A few dressed operators in place of all of T1 and T2: 10 electrons in 8 orbitals of propadienone with its C1–H6 bond stretched to 1.90 Å

Propadienone (C₃H₂O, SMILES C=C=C=O, with its heavy atoms numbered from the left), with its C1–H6 bond stretched from 1.08 to 1.90 Å. It lies in the xy plane. Bond lengths in Å: C1–C2 1.32; C3–O 1.17. We keep 10 electrons in 8 localized RHF/cc-pVDZ orbitals, and freeze the other 18. Filled in the mean field: 1 = sp(O), 2 = σ(C1–H6), 3 = πz(C3–O), 4 = p(O), 5 = πz(C1–C2). Empty: 6 = πz*(C1–C2), 7 = πz*(C3–O), 8 = σ*(C1–H6).

H = Σ h_pq E_pq + ½ Σ (pq|rs)(E_pq E_rs − δ_qr E_ps), where E_pq = a_p†a_q + b_p†b_q, and a and b annihilate up and down electrons. Our bounds are for this finite model, defined by these rounded integrals, with h_pq = h_qp, (pq|rs) = (qp|rs) = (rs|pq) and all others zero. Repulsion integrals under 10 were replaced by their mean field. All energies are in millihartree.
h11 = −4786, h22 = −2287, h33 = −4249, h44 = −4379, h55 = −2670, h66 = −2307, h77 = −3311, h88 = −2087, h12 = −2, h24 = −50, h28 = −257, h35 = −85, h36 = −194, h37 = 562, h48 = 146, h56 = 112, h57 = −198, h67 = 205
(11|11) = 889, (11|22) = 118, (11|33) = 617, (11|44) = 671, (11|55) = 177, (11|66) = 162, (11|77) = 454, (11|88) = 125, (22|22) = 477, (22|33) = 140, (22|44) = 135, (22|55) = 284, (22|66) = 338, (22|77) = 168, (22|88) = 473, (33|33) = 622, (33|44) = 594, (33|55) = 224, (33|66) = 200, (33|77) = 505, (33|88) = 148, (44|44) = 692, (44|55) = 209, (44|66) = 188, (44|77) = 470, (44|88) = 143, (55|55) = 438, (55|66) = 448, (55|77) = 305, (55|88) = 310, (66|66) = 509, (66|77) = 267, (66|88) = 372, (77|77) = 550, (77|88) = 181, (88|88) = 503
(13|13) = 70, (14|14) = 86, (17|17) = 42, (26|26) = 16, (28|28) = 155, (34|34) = 28, (35|35) = 11, (36|36) = 11, (37|37) = 133, (47|47) = 12, (56|56) = 125, (57|57) = 43, (67|67) = 15, (68|68) = 17
(11|28) = 12, (11|36) = 57, (11|37) = −194, (11|48) = −40, (11|56) = −30, (11|57) = 47, (11|67) = −28, (22|24) = −11, (22|35) = −19, (22|36) = −25, (22|37) = 22, (22|48) = 23, (22|56) = 70, (22|57) = −30, (33|24) = 11, (33|28) = 19, (33|35) = 24, (33|36) = 51, (33|37) = −113, (33|48) = −31, (33|56) = −39, (33|57) = 61, (33|67) = −18, (44|24) = 10, (44|28) = 15, (44|35) = 19, (44|36) = 50, (44|37) = −127, (44|48) = −38, (44|56) = −37, (44|57) = 52, (44|67) = −18, (55|28) = 82, (55|35) = −11, (55|36) = −19, (55|37) = 51, (55|56) = −29, (55|57) = −45, (55|67) = 31, (66|28) = 114, (66|35) = −23, (66|36) = −30, (66|37) = 40, (66|56) = 25, (66|57) = −59, (66|67) = 24, (77|24) = 15, (77|28) = 28, (77|35) = 39, (77|36) = 29, (77|37) = 17, (77|48) = −20, (77|56) = −68, (77|57) = 68, (88|28) = 10, (88|35) = −21, (88|36) = −27, (88|37) = 24, (88|48) = 24, (88|56) = 71, (88|57) = −35
(13|17) = −52, (24|28) = 13, (25|26) = 10, (25|68) = 10, (26|68) = 15, (28|35) = −10, (28|36) = −12, (28|56) = 38, (28|57) = −15, (34|47) = −12, (35|37) = 16, (35|56) = −17, (35|57) = 19, (36|37) = −20, (36|56) = −18, (37|48) = 12, (37|56) = −12, (37|57) = 11, (37|67) = 17, (56|67) = −32, (57|67) = −12

Can we bound the energy E of the lowest singlet to within 1 with a few well-chosen sums of cubic operators? The variational 2-RDM (two-electron reduced density matrix) lower bound, or bootstrap, is a semidefinite program. Its unknowns are the one- and two-body moments (expectation values), and it minimizes ⟨H⟩ under conditions that the true state meets. The moments that it finds, the minimizer, need not be those of any state. They can be taken real, and averaged over spin rotations and the changes of orbitals' signs that leave H unchanged. We start with the sum rules ⟨N⟩ = 10, ⟨E_pq N⟩ = 10⟨E_pq⟩ and ⟨S²⟩ = 0, and with ⟨O†O⟩ ≥ 0 for every O that removes two electrons (the P condition), adds two (Q) or moves one (G). The three-index conditions T1 and T2 are large, so we impose them only on a few chosen operators, such as eigenvectors of their matrices at the current minimizer. Each can give a separate inequality, or a row of a small matrix, which covers their combinations too. At each step we try further conditions, shortlist them by their results, and from that list keep the cheapest that meets the target, or else the cheapest that gains at least two thirds as much as the best.

For orbital 1, say, α1 = a1†a1, β1 = b1†b1, α1′ = 1 − α1, n1 = E11, m1 = 2 − n1, S1 is its spin, and z1 and d1 project on zero and double occupation. A configuration lists the number of electrons in each orbital. The upper bound comes from a truncated configuration-interaction (CI) trial state, here multireference CISD (up to two electrons moved from 22222000, 20222002 or 22220200), at −21425.22. Its main configurations, with their weights rounded down, are 22222000 88.7%, 20222002 4.5%, 22220200 2.8%, 22022020 1.5%, 21221101 0.31%, 22022110 0.27%. We build several such states with the help of full CI, which is affordable here, and pick one with a small error. Full CI also guides the search, by showing how much is left to gain. Numbers are computed in floating point unless they are called proved. Proved bounds are rounded outwards. Unproved energies and gains can be off by 1 in their last digit, as we round them so that they add up. Working uses the printed numbers, an expectation value given without working uses the unrounded moments, and a 0 may be a small number rounded.

Step 1. P, Q and G give −21430.91, which leaves a gap of 5.69. We show a few of the moments, rounded, in units of 10⁻⁴. We mostly pick ones that differ a lot from the trial state's, or that a test below depends on.
moment | meaning | trial state | minimizer
m2m5 | holes in σ(C1–H6) times holes in πz(C1–C2) | 117 | 429
m2n6 | holes in σ(C1–H6) times electrons in πz*(C1–C2) | 121 | 415
m5n7 | holes in πz(C1–C2) times electrons in πz*(C3–O) | 99 | 320
m5n8 | holes in πz(C1–C2) times electrons in σ*(C1–H6) | 117 | 339
E75² | a pair from πz(C1–C2) to πz*(C3–O) | −544 | −1109
E52E86 | electrons from σ(C1–H6) to πz(C1–C2) and from πz*(C1–C2) to σ*(C1–H6) | −337 | −716
E62E85 | electrons from σ(C1–H6) to πz*(C1–C2) and from πz(C1–C2) to σ*(C1–H6) | 227 | −304
Against the trial state, the minimizer changes the terms of H that move no electrons by +10.2. Among the others, it saves most on moving two electrons from σ(C1–H6) and πz(C1–C2) to πz*(C1–C2) and σ*(C1–H6) (−2.6), then a pair from πz(C1–C2) to πz*(C3–O) (−2.4), then a pair from πz(C1–C2) to πz*(C1–C2) (−1.6).
With K = n6 + n7 + n8 electrons excited, ⟨K(K − 1)⟩/⟨K⟩ would be 1 for double excitations alone. It is 1.11 in the trial state and 1.46 in the minimizer, whose excitations come in larger bunches.

Erdahl's T1 condition is ⟨O†O + OO†⟩ ≥ 0 for any sum O of products of three annihilators. The three-body terms cancel. T2 is like T1, but for products of a creator followed by two annihilators.
We count one eigenvector for each spin multiplet, and mark the quartets with a star. T1's lowest eigenvalues are −101, −84, −81, −64, −62, −57, −48, −45, −42, −39, −36, −31*. T2's lowest eigenvalues are −140, −130, −129, −124, −118, −115, −114, −108, −102, −101, −93*, −89. The lowest eigenvector of T2 begins 0.49 a5†b8a2 + 0.33 b5†b8b2 − 0.28 a2†a5b2 + 0.24 b6†b8b2 + 0.21 a6†b8a8. These terms carry 53% of its weight, and on their own give ⟨O†O + OO†⟩ = −22.

To find the numbered tests, we scan thousands of simple three-index inequalities at the minimizer, and pick a few that it breaks, favouring short ones with a large estimated gain.

(1) This tests the amplitude for moving two electrons from σ(C1–H6) and πz*(C1–C2) to πz(C1–C2) and σ*(C1–H6) with the T1 operators u = a2a6b8, v = a2b6a8 and w = a5a8b8, writing (u,v) for ⟨u†v + vu†⟩.
(u,u) = ⟨α2α6β8 + α2′α6′β8′⟩ = ⟨½ m2 − ¼ m2n6 − ¼ m2n8 + ¼ n6n8 + ⅓ S2·S6 − ⅓ S2·S8 − ⅓ S6·S8⟩ = ½(1108) − ¼(415) − ¼(2130) + ¼(322) + ⅓(18) − ⅓(−34) − ⅓(−24) ≈ 23.6
(v,v) = ⟨α2β6α8 + α2′β6′α8′⟩ = ⟨½ m2 − ¼ m2n6 − ¼ m2n8 + ¼ n6n8 − ⅓ S2·S6 + ⅓ S2·S8 − ⅓ S6·S8⟩ = ½(1108) − ¼(415) − ¼(2130) + ¼(322) − ⅓(18) + ⅓(−34) − ⅓(−24) ≈ −11.1, which is already impossible
(w,w) = ⟨α5α8β8 + α5′α8′β8′⟩ = ⟨½ m5 + d8 − ½ m5n8⟩ = ½(819) + 515 − ½(339) = 755
(u,v) = ⟨−a6†b8†b6a8⟩ = ⟨⅔ S6·S8⟩ = ⅔(−24) = −16
(u,w) = ⟨a5†a8†a6a2⟩ = ⟨⅙ E52E86 − ⅙ E82E56⟩ = ⅙(−716) − ⅙(587) ≈ −217
(v,w) = ⟨−a5†b8†b6a2⟩ = ⟨−⅓ E52E86 − ⅙ E82E56⟩ = −⅓(−716) − ⅙(587) ≈ 141
For O = 2u − 2v + w, (O,O) = 4(23.6) + 4(−11.1) + 755 − 8(−16) + 4(−217) − 4(141) = −499, which is impossible. The trial state gives 297.

T2′ extends T2 by letting each of its two squares add its own single annihilators, on any of the same orbitals, to O. Three sets in braces give the orbitals for each of O's three factors. Eigenvectors halfway to the trial state are taken at the mean of its moments and the minimizer's. Hastings's perturbative operators are [T, a_p] for empty p and [T†, a_p] for filled p, where T = ½ Σ (pi|qj) E_pi E_qj/(ε_i + ε_j − ε_p − ε_q), over filled i, j and empty p, q, has the double excitations of first-order perturbation theory, and ε is the diagonal of the Fock matrix.
A condition's cost is its number of Lagrange multipliers: one for an equation or inequality, and r(r + 1)/2 for each spin block with r rows, which makes 6304 for P, Q and G. Its gain is the rise in the bound when we add it and solve again.
To search for good orbitals for a type of condition, we estimate the gains of many choices, solve with up to three of the most promising, and list the best. Other candidates may just take the orbitals of a numbered test. In all we solve with 13 conditions, and list 12.
condition | cost | gain
lowest T1 eigenvector | 1 | 0.28
lowest T2 eigenvector | 1 | 0.38
(1) with any coefficients | 6 | 0.34
10 lowest T1 eigenvectors as separate inequalities | 10 | 0.80
10 lowest T2 eigenvectors as separate inequalities | 10 | 0.73
10 lowest T1 eigenvectors halfway to the trial state as one matrix | 46 | 1.50
10 lowest T2 eigenvectors halfway to the trial state as one matrix | 46 | 0.84
10 lowest T1 eigenvectors as one matrix | 55 | 1.03
10 lowest T2 eigenvectors as one matrix | 55 | 0.81
T1 on {2,5}{6,7,8}{6,7,8} | 192 | 0.91
T2′ on the commutators [H, a_p] | 300 | 0.00
T2′ on the perturbative operators | 300 | 0.22
We keep the 10 lowest T1 eigenvectors halfway to the trial state as one matrix, and the gap falls to 4.19.

Step 2.
moment | meaning | trial state | minimizer
n6 | electrons in πz*(C1–C2) | 785 | 870
m2n8 | holes in σ(C1–H6) times electrons in σ*(C1–H6) | 1996 | 2092
S6·S8 | spin correlation of πz*(C1–C2) and σ*(C1–H6) | −10 | −40
E82E65 | electrons from σ(C1–H6) to σ*(C1–H6) and from πz(C1–C2) to πz*(C1–C2) | −1050 | −1374
E86E78 | electrons from πz*(C1–C2) to σ*(C1–H6) and from σ*(C1–H6) to πz*(C3–O) | 14 | −80

T1's lowest eigenvalues are −50, −45, −39, −35, −29, −29, −26*, −26, −25*, −19, −16, −16. T2's lowest eigenvalues are −72, −63, −57, −56, −56*, −56, −53, −51, −49*, −48, −48, −48. The lowest eigenvector of T2 begins 0.50 a5†a8b2 + 0.33 b5†b8b2 − 0.21 a3†a8b2 − 0.18 b2†b3b2 + 0.18 a8†a8b3. These terms carry 47% of its weight, and on their own give ⟨O†O + OO†⟩ = 310, so the small terms are what makes it negative.

(2) This tests the amplitude for moving an electron from πz*(C1–C2) to πz*(C3–O) with the T1 operators u = a2a6b8, v = a2b7a8 and w = b2a6a8.
(u,u) = ⟨α2α6β8 + α2′α6′β8′⟩ = ⟨½ m2 − ¼ m2n6 − ¼ m2n8 + ¼ n6n8 + ⅓ S2·S6 − ⅓ S2·S8 − ⅓ S6·S8⟩ = 47
(v,v) = ⟨α2β7α8 + α2′β7′α8′⟩ = ⟨½ m2 − ¼ m2n7 − ¼ m2n8 + ¼ n7n8 − ⅓ S2·S7 + ⅓ S2·S8 − ⅓ S7·S8⟩ = 9
(w,w) = ⟨β2α6α8 + β2′α6′α8′⟩ = ⟨½ m2 − ¼ m2n6 − ¼ m2n8 + ¼ n6n8 − ⅓ S2·S6 − ⅓ S2·S8 + ⅓ S6·S8⟩ = 7
(u,v) = ⟨−a8†b7†b8a6⟩ = ⟨−⅙ E76n8 − ⅓ E86E78⟩ = 28
(u,w) = ⟨−a2†b8†b2a8⟩ = ⟨⅔ S2·S8⟩ = −25
(v,w) = ⟨−a2†b7†b2a6⟩ = ⟨⅙ E76m2 − ⅓ E72E26⟩ = 4
For O = u − v + w, (O,O) = 47 + 9 + 7 − 2(28) + 2(−25) − 2(4) = −51, which is impossible. The trial state gives 4.4.

We solve with 11 conditions, and list 10.
condition | cost | gain
lowest T1 eigenvector | 1 | 0.19
(2) with any coefficients | 6 | 0.16
10 lowest T1 eigenvectors as separate inequalities | 10 | 0.57
10 lowest T2 eigenvectors as separate inequalities | 10 | 0.77
10 lowest T1 eigenvectors as one matrix | 39 | 0.72
10 lowest T2 eigenvectors as one matrix | 39 | 0.90
10 lowest T2 eigenvectors halfway to the trial state as one matrix | 39 | 0.91
T1 on {8}{2,5}{2,6,7,8} | 106 | 0.40
20 lowest T2 eigenvectors as one matrix | 146 | 1.03
10 lowest T1 eigenvectors in one matrix with those kept | 159 | 0.87
We keep the 10 lowest T2 eigenvectors as separate inequalities, and the gap falls to 3.42.

Step 3.
moment | meaning | trial state | minimizer
n6 | electrons in πz*(C1–C2) | 785 | 840
m2n8 | holes in σ(C1–H6) times electrons in σ*(C1–H6) | 1996 | 2064
n6n7 | electrons in πz*(C1–C2) times electrons in πz*(C3–O) | 72 | 150
S2·S6 | spin correlation of σ(C1–H6) and πz*(C1–C2) | 7 | 16
E82E65 | electrons from σ(C1–H6) to σ*(C1–H6) and from πz(C1–C2) to πz*(C1–C2) | −1050 | −1355

T1's lowest eigenvalues are −29, −24, −19, −19, −15, −14, −12, −11, −10*, −9.1, −9.0, −8.9*. T2's lowest eigenvalues are −38, −37, −37, −37, −34, −32, −29, −28, −26*, −26, −24, −24*. The lowest eigenvector of T2 begins 0.41 b8†b8b2 − 0.36 a2†a8b2 + 0.31 a2†b2a2 + 0.27 a8†a8b2 + 0.26 a2†b8a2. These terms carry 53% of its weight, and on their own give ⟨O†O + OO†⟩ = 1770.

(3) This tests the spins and occupations of σ(C1–H6), πz*(C1–C2) and σ*(C1–H6) with the T1 operators u = a2b6a8 and v = b2a6a8.
(u,u) = ⟨α2β6α8 + α2′β6′α8′⟩ = ⟨½ m2 − ¼ m2n6 − ¼ m2n8 + ¼ n6n8 − ⅓ S2·S6 + ⅓ S2·S8 − ⅓ S6·S8⟩ = ½(1061) − ¼(129) − ¼(2064) + ¼(114) − ⅓(16) + ⅓(−42) − ⅓(−19) = −2.25, which is already impossible
(v,v) = ⟨β2α6α8 + β2′α6′α8′⟩ = ⟨½ m2 − ¼ m2n6 − ¼ m2n8 + ¼ n6n8 − ⅓ S2·S6 − ⅓ S2·S8 + ⅓ S6·S8⟩ = ½(1061) − ¼(129) − ¼(2064) + ¼(114) − ⅓(16) − ⅓(−42) + ⅓(−19) ≈ 13.1
(u,v) = ⟨−a2†b6†b2a6⟩ = ⟨⅔ S2·S6⟩ = ⅔(16) ≈ 10.7
For O = 3u − v, (O,O) = 9(−2.25) + 13.1 − 6(10.7) ≈ −71, which is impossible. The trial state gives 6.7.

We solve with 12 conditions, and list 11.
condition | cost | gain
lowest T1 eigenvector | 1 | 0.05
T1 on {2}{6}{8} | 4 | 0.03
10 lowest T1 eigenvectors as separate inequalities | 10 | 0.17
10 lowest T2 eigenvectors as separate inequalities | 10 | 0.17
20 lowest T2 eigenvectors as separate inequalities | 20 | 0.20
10 lowest T1 eigenvectors as one matrix | 46 | 0.26
10 lowest T2 eigenvectors as one matrix | 46 | 0.23
T1 on {2,8}{2,8}{3,5,6,7} | 146 | 0.14
10 lowest T2 eigenvectors in one matrix with those kept | 159 | 0.41
10 lowest T1 eigenvectors in one matrix with those kept | 174 | 0.38
T2′ on the commutators [H, a_p] | 300 | 0.00
We keep the 10 lowest T2 eigenvectors in one matrix with those kept, and the gap falls to 3.01.

Step 4.
moment | meaning | trial state | minimizer
m5 | holes in πz(C1–C2) | 747 | 802
n8 | electrons in σ*(C1–H6) | 1022 | 1080
m2n8 | holes in σ(C1–H6) times electrons in σ*(C1–H6) | 1996 | 2064
n6n8 | electrons in πz*(C1–C2) times electrons in σ*(C1–H6) | 116 | 77
E82E65 | electrons from σ(C1–H6) to σ*(C1–H6) and from πz(C1–C2) to πz*(C1–C2) | −1050 | −1278
Against the trial state, the minimizer changes the terms of H that move no electrons by +6.6. Among the others, it saves most on moving two electrons from σ(C1–H6) and πz(C1–C2) to πz*(C1–C2) and σ*(C1–H6) (−1.7), then a pair from πz(C1–C2) to πz*(C1–C2) (−0.9), then a pair from πz(C3–O) to πz*(C3–O) (−0.9).

T1's lowest eigenvalues are −13, −12, −12, −10, −8.6, −8.3*, −7.4, −7.3, −5.2, −4.8*, −4.7, −4.6. T2's lowest eigenvalues are −22, −20, −19, −18, −17, −16, −16, −16, −15*, −14, −14, −14. The lowest eigenvector of T2 begins 0.46 a6†a6b5 − 0.29 a6†b6a5 − 0.28 a7†a7b5 + 0.25 a7†b7a5 − 0.24 a7†a6b5. These terms carry 49% of its weight, and on their own give ⟨O†O + OO†⟩ = 126.

(4) This tests the amplitude for moving an electron from πz*(C1–C2) to πz*(C3–O) with the T1 operators u = a2a6a8, v = a2a7a8 and w = a5a6a7.
(u,u) = ⟨α2α6α8 + α2′α6′α8′⟩ = ⟨½ m2 − ¼ m2n6 − ¼ m2n8 + ¼ n6n8 + ⅓ S2·S6 + ⅓ S2·S8 + ⅓ S6·S8⟩ = −4, which is already impossible
(v,v) = ⟨α2α7α8 + α2′α7′α8′⟩ = ⟨½ m2 − ¼ m2n7 − ¼ m2n8 + ¼ n7n8 + ⅓ S2·S7 + ⅓ S2·S8 + ⅓ S7·S8⟩ = 12
(w,w) = ⟨α5α6α7 + α5′α6′α7′⟩ = ⟨½ m5 − ¼ m5n6 − ¼ m5n7 + ¼ n6n7 + ⅓ S5·S6 + ⅓ S5·S7 + ⅓ S6·S7⟩ = 1
(u,v) = ⟨−a7†a6α2′ + a7†a6α8⟩ = ⟨−⅙ E76m2 + ⅙ E76n8 − ⅙ E72E26 − ⅙ E86E78⟩ = 6
(u,w) = ⟨a2†a8†a7a5⟩ = ⟨⅙ E25E87 − ⅙ E85E27⟩ = −1
(v,w) = ⟨−a2†a8†a6a5⟩ = ⟨−⅙ E25E86 + ⅙ E85E26⟩ = 3
For O = 2u − v + w, (O,O) = 4(−4) + 12 + 1 − 4(6) + 4(−1) − 2(3) = −37, which is impossible. The trial state gives 1.5.

We solve with 11 conditions, and list 10.
condition | cost | gain
lowest T1 eigenvector | 1 | 0.13
(4) with any coefficients | 6 | 0.04
10 lowest T1 eigenvectors as separate inequalities | 10 | 0.23
10 lowest T2 eigenvectors as separate inequalities | 10 | 0.32
10 lowest T1 eigenvectors as one matrix | 39 | 0.31
10 lowest T2 eigenvectors as one matrix | 46 | 0.37
10 lowest T2 eigenvectors halfway to the trial state as one matrix | 46 | 0.62
T2 on {3,6,7}†{6}{5,7} | 99 | 0.00
10 lowest T1 eigenvectors in one matrix with those kept | 159 | 0.36
10 lowest T2 eigenvectors in one matrix with those kept | 361 | 0.46
We keep the 10 lowest T2 eigenvectors halfway to the trial state as one matrix, and the gap falls to 2.39.

Step 5.
moment | meaning | trial state | minimizer
n6 | electrons in πz*(C1–C2) | 785 | 849
m2n8 | holes in σ(C1–H6) times electrons in σ*(C1–H6) | 1996 | 2061
n6n7 | electrons in πz*(C1–C2) times electrons in πz*(C3–O) | 72 | 138
S2·S8 | spin correlation of σ(C1–H6) and σ*(C1–H6) | −28 | −36
E82E65 | electrons from σ(C1–H6) to σ*(C1–H6) and from πz(C1–C2) to πz*(C1–C2) | −1050 | −1205

T1's lowest eigenvalues are −13, −12, −9.3, −8.9, −8.5, −8.4, −7.7*, −6.5, −5.7*, −5.1, −5.0, −4.6*. T2's lowest eigenvalues are −21, −20, −19, −18, −17, −17, −15, −14, −14*, −14, −13, −12. The lowest eigenvector of T2 begins 0.28 b5†b6b5 + 0.27 b8†b8b6 + 0.25 a5†b6a5 − 0.23 a5†b8a2 − 0.20 a2†b6a2. These terms carry 31% of its weight, and on their own give ⟨O†O + OO†⟩ = 1040.

(5) This tests the spins and occupations of σ(C1–H6), p(O) and σ*(C1–H6) with the T1 operators u = a2a4b8, v = a2b4a8 and w = b2a4a8.
(u,u) = ⟨α2α4β8 + α2′α4′β8′⟩ = ⟨½ n8 + ¼ m2m4 − ¼ m2n8 − ¼ m4n8 + ⅓ S2·S4 − ⅓ S2·S8 − ⅓ S4·S8⟩ = ½(1056) + ¼(4) − ¼(2061) − ¼(13) + ⅓(−2) − ⅓(−36) − ⅓(−8) = 24.5
(v,v) = ⟨α2β4α8 + α2′β4′α8′⟩ = ⟨½ n8 + ¼ m2m4 − ¼ m2n8 − ¼ m4n8 − ⅓ S2·S4 + ⅓ S2·S8 − ⅓ S4·S8⟩ = ½(1056) + ¼(4) − ¼(2061) − ¼(13) − ⅓(−2) + ⅓(−36) − ⅓(−8) ≈ 1.8
(w,w) = ⟨β2α4α8 + β2′α4′α8′⟩ = ⟨½ n8 + ¼ m2m4 − ¼ m2n8 − ¼ m4n8 − ⅓ S2·S4 − ⅓ S2·S8 + ⅓ S4·S8⟩ = ½(1056) + ¼(4) − ¼(2061) − ¼(13) − ⅓(−2) − ⅓(−36) + ⅓(−8) = 20.5
(u,v) = ⟨−a4†b8†b4a8⟩ = ⟨⅔ S4·S8⟩ = ⅔(−8) ≈ −5.3
(u,w) = ⟨−a2†b8†b2a8⟩ = ⟨⅔ S2·S8⟩ = ⅔(−36) = −24
(v,w) = ⟨−a2†b4†b2a4⟩ = ⟨⅔ S2·S4⟩ = ⅔(−2) ≈ −1.3
For O = u + v + w, (O,O) = 24.5 + 1.8 + 20.5 + 2(−5.3) + 2(−24) + 2(−1.3) = −14.4, which is impossible. The trial state gives 3.5. Mixing in 14.4/17.9 ≈ 80% of the trial state would repair it, so alone it can close at most that much of the gap.

We solve with 11 conditions, and list 10.
condition | cost | gain
(5) alone | 1 | 0.03
10 lowest T1 eigenvectors as separate inequalities | 10 | 0.13
10 lowest T2 eigenvectors as separate inequalities | 10 | 0.18
10 lowest T1 eigenvectors halfway to the trial state as one matrix | 34 | 0.21
10 lowest T1 eigenvectors as one matrix | 39 | 0.18
10 lowest T2 eigenvectors as one matrix | 46 | 0.24
10 lowest T2 eigenvectors halfway to the trial state as one matrix | 46 | 0.27
T1 on {2,8}{2,8}{4,5,6,7} | 146 | 0.05
10 lowest T1 eigenvectors in one matrix with those kept | 159 | 0.23
10 lowest T2 eigenvectors in one matrix with those kept | 645 | 0.52
We keep the 10 lowest T2 eigenvectors in one matrix with those kept, and the gap falls to 1.87.

Step 6.
moment | meaning | trial state | minimizer
m2n7 | holes in σ(C1–H6) times electrons in πz*(C3–O) | 50 | 94
n7n8 | electrons in πz*(C3–O) times electrons in σ*(C1–H6) | 52 | 108
S4·S8 | spin correlation of p(O) and σ*(C1–H6) | −2 | −6
E42 | an electron from σ(C1–H6) to p(O) | 18 | 27
E82E65 | electrons from σ(C1–H6) to σ*(C1–H6) and from πz(C1–C2) to πz*(C1–C2) | −1050 | −1204

T1's lowest eigenvalues are −8.1, −6.6, −6.0, −5.5, −4.1, −3.9*, −2.9, −2.9, −2.7*, −2.1, −1.4, −1.3*. T2's lowest eigenvalues are −13, −12, −12, −9.9, −9.9, −9.3, −8.5, −8.3, −8.2, −8.2*, −7.9*, −7.6. The lowest eigenvector of T2 begins 0.53 b8†b8b2 + 0.36 a8†a8b2 + 0.26 a2†b2a2 + 0.25 a2†b8a8 + 0.25 a2†b6a5. These terms carry 60% of its weight, and on their own give ⟨O†O + OO†⟩ = 420.

(6) This tests the amplitude for moving an electron from σ(C1–H6) to p(O) with the T2 operators u = b4†a4a8, v = b4†a2a8 and w = b2†a2a8.
(u,u) = ⟨α4β4′α8 + α4′β4α8′⟩ = ⟨½ m4 − z4 + ⅔ S4·S8⟩ = 1
(v,v) = ⟨α2β4′α8 + α2′β4α8′⟩ = ⟨½ m2 − ¼ m2m4 − ¼ m2n8 + ¼ m4n8 + ⅓ S2·S4 + ⅓ S2·S8 + ⅓ S4·S8⟩ = 5
(w,w) = ⟨α2β2′α8 + α2′β2α8′⟩ = ⟨½ m2 − z2 + ⅔ S2·S8⟩ = 9
(u,v) = ⟨−a4†a2 + a4†a2β4′ + a4†a2α8⟩ = ⟨−½ E42 + ½ m4E42 + ⅙ E42n8 − ⅙ E82E48⟩ = −3
(u,w) = ⟨−a2†b4†b2a4⟩ = ⟨⅔ S2·S4⟩ = −1
(v,w) = ⟨b4†b2α2′ − b4†b2α8⟩ = ⟨½ E42m2 − ⅓ E42n8 − ⅙ E82E48⟩ = −1
For O = 6u + 3v + w, (O,O) = 36(1) + 9(5) + 9 + 36(−3) + 12(−1) + 6(−1) = −36, which is impossible. The trial state gives 28.5. So alone it can close at most 36/64.5 ≈ 56% of the gap.

We solve with 11 conditions, and list 10.
condition | cost | gain
(6) alone | 1 | 0.00
10 lowest T1 eigenvectors as separate inequalities | 10 | 0.07
10 lowest T2 eigenvectors as separate inequalities | 10 | 0.10
9 lowest T1 eigenvectors halfway to the trial state as one matrix | 27 | 0.13
10 lowest T1 eigenvectors as one matrix | 39 | 0.11
10 lowest T2 eigenvectors as one matrix | 46 | 0.12
20 lowest T2 eigenvectors as one matrix | 135 | 0.16
10 lowest T1 eigenvectors in one matrix with those kept | 159 | 0.12
T1 on {3,5,6}{5,6,7}{5,6,7} | 163 | 0.02
10 lowest T2 eigenvectors in one matrix with those kept | 1011 | 0.24
We keep the 20 lowest T2 eigenvectors as one matrix, and the gap falls to 1.71.

We stop here, at our limit of six steps.

These six additions cost 1041, and fall short of the target. Leaving out each addition in turn would lose 0.00, 0.00, 0.00, 0.00, 0.56 and 0.16. For comparison, P, Q and G would leave 2.37 with all of T1 at a cost of 15792, or 0.80 with all of T2′ at a cost of 164856.

For the conditions that we kept, the Lagrange multipliers write H as a constant plus terms with nonnegative expectation values (a sum-of-squares certificate, too long to print). Rounding them and the trial state, checking in exact arithmetic and rounding the result outwards proves −21426.94 ≤ E ≤ −21425.22.
Evaluating the certificate in the trial state shows where the remaining gap is, rounded so as to add up: 0.09 in P, 0.24 in Q, 0.57 in G, 0.59 in step 5's addition and 0.22 in step 6's addition. The other conditions have under 0.01 each. Full CI gives −21425.76, so 0.54 of the gap is the trial state's own error.